Second-order bounds on the number of promoted electrons in trans-nitrous acid

trans-Nitrous acid, HONO, is a chain H–O–N–O′ with dihedral angle τ (0° is cis), with z pointing from O to N and H in the yz plane on the +y side. It has O–H = 0.97 Å, O–N = 1.40 Å, O′–N = 1.17 Å, ∠HON = 103°, ∠O′NO = 111° and τ = 180°. Ĥ is the Coulomb Hamiltonian of 14 electrons (10 more are frozen) in 10 orbitals: 6a′² 7a′² 8a′² 1a″² 9a′² 2a″² 10a′² of Hartree–Fock (RHF) in cc-pVDZ, and the lowest 3 of the 4 virtual combinations closest to the STO-3G space. Its rounded integrals define a finite-basis problem, not the continuum one. Energies are in Eh, with totals counted from E(RHF) = −204.658 Eh. The Fock levels are 6a′ −0.941 (37% on O′), 7a′ −0.784, 8a′ −0.725 (45% on O′), 1a″ −0.681 (40% on N), 9a′ −0.615 (47% on O), 2a″ −0.519 (67% on O), 10a′ −0.451 (46% on O′), 3a″ 0.158 (57% on N), 11a′ 0.431 (50% on N) and 12a′ 0.521 (58% on H). Percentages are uncertified weights of orbitals on atoms and, below, of vectors in excitations i → a of the RHF determinant (only the largest are listed).

ψ is the lowest of 2528 ¹A′ states (in Cs), and A is the number of promoted electrons, the total occupation of the orbitals that RHF leaves empty. Operators are projected on these states. Enclose ⟨A⟩ in ψ with a width quadratic in the error of the trial states φ: the normalized Møller–Plesset wavefunctions through a given order. A sharp floor under the second level may be used. Bounds are rounded outwards. Widths are taken from the printed bounds; other table entries, intermediate steps and diagnostics use unrounded values.

As exceptions, shares of the width and ratios quoted in the text come from the printed numbers. The bound s on the sine of φ's angle to ψ is rounded up.

The one-electron matrix of A has the rounded eigenvalues 0 (×7), 1 (×3). Filling the unrounded ones from either end with 7 pairs gives A₋ = 0 ≤ A ≤ A₊ = 6. The second ¹A′ level (62% 2a″ → 3a″), rounded down, is β = 0.195. A verified Cholesky factorization of Ĥ − β plus a rank-one term proves that only ψ lies below it (this step needs the whole matrix, and is not timed below). Let E and a be the means in φ, r = (Ĥ − E)φ, σ = ‖r‖ and f = (A − a)φ. By Temple and Eckart, the sine of φ's angle to ψ is at most s = σ/√(σ² + (β − E)²).

For x ⊥ φ, subtracting [Ĥ, |x⟩⟨φ| − |φ⟩⟨x|] from A leaves ⟨A⟩ unchanged since ψ is an eigenstate (the hypervirial theorem). In φ, the mean becomes a′ = a − 2⟨r, x⟩ and the spread ρ = ‖f − Kx‖, where K is Ĥ − E projected off φ. Splitting ψ along and across φ then puts ⟨A⟩ between a′ ∓ 2sρ + s²(A∓ − a′ ∓ 2σ‖x‖), and solving Kx ≈ f removes the term linear in s.

Order 6 has E = −0.1058 and σ = 0.009319, so s = 0.009319/√(0.009319² + 0.3008²) ≈ 0.0310. It has a = 0.17225, ‖f‖ = 0.5700 and ⟨r, f⟩ = −0.000873. On f, K has mean 1.2478 and root mean square 1.3433, so the best multiple is x = (1.2478/1.3433²) f = 0.691 f, with ρ = 0.5700×√(1 − (1.2478/1.3433)²) ≈ 0.211. With x minimizing ρ among m vectors f, Kf, …:
m | ms | ρ | ‖x‖ | a′ | 2sρ | lower | upper
0 | – | 0.570 | 0 | 0.17225 | 0.0353 | 0.136 | 0.214
1 | 21 | 0.211 | 0.394 | 0.17346 | 0.0131 | 0.160 | 0.193
2 | 43 | 0.103 | 0.511 | 0.17393 | 0.00640 | 0.167 | 0.186
4 | 66 | 0.0588 | 0.562 | 0.17428 | 0.00364 | 0.170 | 0.184
8 | 97 | 0.0171 | 0.620 | 0.17484 | 0.00106 | 0.1736 | 0.1815
16 | 140 | 0.000677 | 0.634 | 0.17499 | 4.19×10⁻⁵ | 0.1747 | 0.1807
32 | 200 | 6.06×10⁻⁷ | 0.634 | 0.17499 | 3.76×10⁻⁸ | 0.1748 | 0.1806

At m = 16 the bounds are 0.17499 − 4.19×10⁻⁵ − 0.000959×(0.175 + 0.012) and 0.17499 + 4.19×10⁻⁵ + 0.000959×(5.825 + 0.012). The two terms in ρ are then 1.4% of the width, against 91% at m = 0. The last x is 15% 2a″ 10a′ → 3a″ 11a′, 14% 2a″² → 3a″² and 10% 1a″ 2a″ → 3a″², and its largest contributions to a′ − a are 0.0014 (2a″ 10a′ → 3a″ 11a′), −0.0010 (1a″ 2a″ → 3a″²) and 0.00090 (2a″² → 3a″²).

Diagonalization gives 0.1751, from which these errors are counted. Each row uses the first m within 15% of its best width (before clipping to A's range), and the last column divides its width by 0.175, the distance from RHF's 0 to the uncertified true 0.175 (A₋ or A₊ marks a bound no better than that):
φ | dimension | σ | s | error of a | of the last a′ | width at m = 0 | m used | lower | upper | relative width
RHF | 1 | 0.382 | 0.891 | −0.18 | −0.18 | 4.8 | 0 | A₋ | 4.8 | 27
order 1 | 136 | 0.152 | 0.473 | −0.097 | −0.032 | 1.8 | 2 | A₋ | 1.6 | 9.1
order 2 | 1528 | 0.0757 | 0.247 | −0.050 | −0.0084 | 0.73 | 4 | 0.12 | 0.55 | 2.5
order 3 | 2528 | 0.0419 | 0.139 | −0.021 | −0.0026 | 0.42 | 8 | 0.16 | 0.29 | 0.74
order 4 | 2528 | 0.0245 | 0.0813 | −0.011 | −0.00092 | 0.23 | 8 | 0.169 | 0.216 | 0.27
order 6 | 2528 | 0.00932 | 0.0310 | −0.0029 | −0.00014 | 0.078 | 16 | 0.1747 | 0.1807 | 0.034
order 8 | 2528 | 0.00383 | 0.0128 | −0.00099 | −2.3×10⁻⁵ | 0.031 | 16 | 0.1750 | 0.1761 | 0.0063

For RHF the commutator gains less than 15%. From order 1 to order 8, s falls 37-fold, the plain width 58-fold and the corrected one 1500-fold. Every other configuration has A ≥ 1, so the RHF determinant has a weight of at least 0.8239 in ψ. The largest changes of occupation from RHF are 1a″ −0.047, 2a″ −0.049, 10a′ −0.033, 3a″ +0.104 and 11a′ +0.049 (uncertified).

Changing O′–N from 1.17 Å, with new orbitals, order 8 gives:
O′–N | RHF | range | s | m | ρ | a′ | lower | upper
1.00 Å | 0 | [0, 6] | 0.011 | 16 | 0.00028 | 0.13416 | 0.13413 | 0.13480
1.40 Å | 0 | [0, 6] | 0.71 | 4 | 0.14 | 0.3 | A₋ | 3.6
1.60 Å | 0 | [0, 6] | 1.00 | 0 | 0.90 | 0.6 | A₋ | A₊
1.90 Å | 0 | [0, 6] | 0.80 | 0 | 0.84 | 0.5 | A₋ | 5.3